Lowest level of a polyomino of 14 squares with attractive walls

A B · · ·
· C D E ·
F G H I ·
J K L M N

In the union of these 14 unit squares, a particle has the energy ∫|∇ψ|² + ∮αψ², so that ∂ψ/∂n + αψ = 0 on the boundary. Here α = −1 on every wall. Bound the lowest eigenvalue λ, in the continuum. Also bound s = ∫ψ² over the walls with α = −1, for the normalized ground state.

Bounds are rounded outwards (lower ones down, upper ones up). Gaps and the bounds on s come from the printed numbers.

A constant ψ gives λ ≤ (−1×20)/14 = −10/7. Along a straight run of squares, the energy per unit probability is at least the lowest level of an interval with the same length and end coefficients.

direction | runs | length | α at the ends | level ≥
along x | AB | 2 | −1, −1 | −1.440
along x | CDE | 3 | −1, −1 | −1.170
along x | FGHI | 4 | −1, −1 | −1.067
along x | JKLMN | 5 | −1, −1 | −1.026
along y | A, N | 1 | −1, −1 | −2.383
along y | BCGK | 4 | −1, −1 | −1.067
along y | DHL, EIM | 3 | −1, −1 | −1.170
along y | FJ | 2 | −1, −1 | −1.440

No square's two runs are cheaper than A's, so slicing gives λ ≥ −3.823.

From above, try a piecewise bilinear ψ with these corner values:

19  8  9  ·  ·  ·
20  5  2  0  0  ·
 1  1  0  0  0  ·
 0  0  0  0  0  0
 0  0  0  0  0  0

Summed over A to N, ∫|∇ψ|² = (1036 + 172 + 82 + 16 + 0 + 6 + 4 + 0 + 0 + 0 + 0 + 0 + 0 + 0)/6 = 658/3 and ∫ψ² = (6598 + 1378 + 184 + 16 + 0 + 12 + 4 + 0 + 0 + 0 + 0 + 0 + 0 + 0)/36 = 2048/9. The integral of ψ² is 2602/3 where α = −1. So λ ≤ −729/256 ≤ −2.847.

Hersch's method gives each shared edge its own number p, and adds p∫ψ² over that edge to the energy on one side and −p∫ψ² on the other, which changes nothing in total. Each square then separates into intervals with these Robin coefficients at their ends (α at walls), and λ is at least the lowest square's level. The table gives each interval's two coefficients and its ground state, with rounded constants and coordinates measured within the square, and adds up the exact levels, each rounded down.

square | x ends: ground state | y ends: ground state | level ≥
A | (−1, 1.1): sinh(0.985(1−x) + 1.4) | (−1, −1): cosh(1.54y − 0.77) | −0.970 − 2.383 = −3.353
B | (−1.1, −1): cosh(1.59(1−x) − 0.74) | (1.6, −1): sinh(0.917y + 0.65) | −2.530 − 0.841 = −3.371
C | (−1, 1.5): sinh(0.929(1−x) + 0.72) | (2.2, −1.6): sinh(1.58y + 0.90) | −0.864 − 2.490 = −3.354
D | (−1.5, 0.9): cosh(1.54(1−x) + 0.67) | (1.4, −1): sinh(0.942y + 0.82) | −2.362 − 0.889 = −3.251
E | (−0.9, −1): cosh(1.50x − 0.69) | (1, −1): exp(y) | −2.248 − 1.000 = −3.248
F | (−1, −0.9): cosh(1.50(1−x) − 0.69) | (0.8, −1): cosh(1.03y + 1.0) | −2.248 − 1.067 = −3.315
G | (0.9, 1.1): cos(1.30x − 0.60) | (1.3, −2.2): cosh(2.21y + 0.67) | 1.701 − 4.901 = −3.200
H | (−1.1, 0.8): cosh(1.14(1−x) + 0.87) | (1.4, −1.4): exp(1.4y) | −1.300 − 1.960 = −3.260
I | (−0.8, −1): cosh(1.46x − 0.62) | (0.4, −1): cosh(1.11y + 0.38) | −2.125 − 1.228 = −3.353
J | (−1, 0.5): cosh(1.09(1−x) + 0.50) | (−1, −0.8): cosh(1.46(1−y) − 0.62) | −1.184 − 2.125 = −3.309
K | (−0.5, 0.2): cosh(0.666(1−x) + 0.31) | (−1, −1.3): cosh(1.69y − 0.68) | −0.444 − 2.868 = −3.312
L | (−0.2, −0.1): cosh(0.557(1−x) − 0.18) | (−1, −1.4): cosh(1.75y − 0.65) | −0.311 − 3.061 = −3.372
M | (0.1, −1.1): cosh(1.26x + 0.079) | (−1, −0.4): cosh(1.31(1−y) − 0.31) | −1.592 − 1.726 = −3.318
N | (1.1, −1): sinh(0.985x + 1.4) | (−1, −1): cosh(1.54y − 0.77) | −0.970 − 2.383 = −3.353

Hence λ ≥ −3.372, set by L. Subdividing tightens this. Each row below uses the optimal p on its grid for the lower bound, and Rayleigh–Ritz with piecewise biquadratic functions for the upper one. Graded parts grow as 1:3:5:… from both ends.

parts per side | numbers p | functions | lower | upper | gap/(−upper) | time
1 | 18 | 77 | −3.355 | −3.290 | 2.0% | 10 ms
2 equal | 92 | 265 | −3.325 | −3.300 | 0.76% | 20 ms
4 graded | 408 | 977 | −3.3106 | −3.3035 | 0.21% | 60 ms
8 graded | 1712 | 3745 | −3.3060 | −3.3041 | 0.058% | 0.2 s
16 graded | 7008 | 14657 | −3.30471 | −3.30423 | 0.015% | 1.1 s

If α = −1 is changed to β, the old ground state shows that the new level is at most −3.30423 + (β + 1)s.

β | lower | upper | hence
−1.5 | −6.1194 | −6.1186 | s ≤ 5.64
−1.1 | −3.8080 | −3.8071 | s ≤ 5.04
−0.9 | −2.8310 | −2.8301 | s ≥ 4.73
−0.5 | −1.2143 | −1.2136 | s ≥ 4.17

The best biquadratic trial state has s = 4.88, with 40.5% along the left of A, 31.9% along the top of AB, 22.8% along the bottom of A, 3.9% along the right of B and 0.9% along the other eight.